The hyperfine ground state of an organic triplet with 16 nuclei

A spin 1, S₁, has H = Σ A S₁·I (model values, MHz) with 2 × ¹⁴N (I = 1, A = 15), 4 × ¹H (I = 1/2, A = 2), 4 × ¹H (I = 1/2, A = −3), 4 × ¹H (I = 1/2, A = −24) and 2 × ¹⁴N (I = 1, A = −30). Bound the lowest energy E₀.

Bounds are rounded outwards (lower ones down, upper ones up), term by term in the sums for δ. Errors come from the printed bounds.

E₀ is at least the sum of the minima of H's parts, and for spins a ≤ b a dot product lies between −a(b+1) and ab. Nucleus by nucleus, E₀ ≥ −2×15×1×(1 + 1) − 4×2×(1/2)×(1 + 1) − 4×3×1×(1/2) − 4×24×1×(1/2) − 2×30×1×1 = −182.

Call the groups' total spins S₂ to S₆. A star of bonds has no sign problem, so by Perron–Frobenius the ground state has each at its largest size, K = 2×1 = 2 for S₂, 4×1/2 = 2 for S₃, 4×1/2 = 2 for S₄, 4×1/2 = 2 for S₅ and 2×1 = 2 for S₆. Lieb–Mattis gives its total spin, S = |2 + 2 − 2 − 2 − 2 − 1| = 3. The collinear state gives E₀ ≤ −1×(15×2 + 2×2 + 3×2 + 24×2 + 30×2) = −148, and group by group E₀ ≥ −15×1×(2 + 1) − 2×1×(2 + 1) − 3×1×2 − 24×1×2 − 30×1×2 = −165.

Slice the couplings into nested layers, each with one coupling to a sum of spins S(…):
  13 S₁·S₂ ≥ −13×1×(2 + 1) = −39
  2 S₁·S(2,3) ≥ −2×1×(4 + 1) = −10
  −3 S₁·S₄ ≥ −3×1×2 = −6
  −24 S₁·S₅ ≥ −24×1×2 = −48
  −30 S₁·S₆ ≥ −30×1×2 = −60
So E₀ ≥ −163.

The negative couplings give at least −114, and the positive ones can be treated better. Split S₁ into 2 spins 1/2, and minimize each alone. For spin 1/2 and A > 0 the ground state has every group up and the central spin down, mixed with single flip-flops. Its energy is −ΣAK/2 − δ, where the secular equation reads δ = Σ A²K/(2ΣAK + 2δ − A). Here 2ΣAK = 68 and A²K = 15²×2 = 450, 2²×2 = 8. The right side falls with δ, so upper and lower bounds alternate, starting from half the largest A:
  δ ≤ 7.5 gives δ ≥ 450/68 + 8/81 ≥ 6.617 + 0.098 = 6.715
  δ ≥ 6.715 gives δ ≤ 450/66.43 + 8/79.43 ≤ 6.775 + 0.101 = 6.876
  δ ≤ 6.876 gives δ ≥ 450/66.752 + 8/79.752 ≥ 6.7413 + 0.1003 = 6.8416
  δ ≥ 6.8416 gives δ ≤ 450/66.6832 + 8/79.6832 ≤ 6.7484 + 0.1004 = 6.8488
So E₀ ≥ −114 − 2×(68/4 + 6.8488) = −161.6976.

From above, couple spins of sizes a and b to c (a ⊗ b → c), step by step. In a coupled state Sᵢ acts as gᵢS(X) (projection theorem), with g = 1 at first. Joining X to Y adds the energy G times the product S(X)·S(Y), where G = Σ A gᵢgⱼ over the bonds between them:
  Align S(1,5,6) to 5: g = 1/5 for spin 1 and 2/5 for spin 2, inner bonds −24×2 − 30×2 = −108.
  S(1,5,6) with S₂, 5 ⊗ 2 → 3: product (12 − 30 − 6)/2 = −12, G = 15×(1/5) = 3, energy −36; g scales by (30 − 12)/12 = 3/2 and −1/2.
  S(1,2,5,6) with S₄, 3 ⊗ 2 → 5: product (30 − 12 − 6)/2 = 6, G = −3×(3/10) = −0.9, energy −5.4; g scales by (12 + 6)/30 = 3/5 and 2/5.
  S(1,2,4,5,6) with S₃, 5 ⊗ 2 → 3: product (12 − 30 − 6)/2 = −12, G = 2×(9/50) = 0.36, energy −4.32.
So E₀ ≤ −108 − 36 − 5.4 − 4.32 = −153.72, with S = 3.

Diagonalizing 760 states certifies −155.215 ≤ E₀ ≤ −155.214 MHz. Measured from the upper end, and relative to the 7.214 that it gains below the collinear state, the errors are 371% for nuclei, 136% for groups, 108% for layers, 90% for δ and 21% for the coupled state. At total Sᶻ = 3, ⟨Sᶻ⟩ ≈ 0.769 for S₁, −1.415 for S₂, −1.486 for S₃, 1.849 for S₄, 1.650 for S₅ and 1.634 for S₆, which add up to it apart from rounding.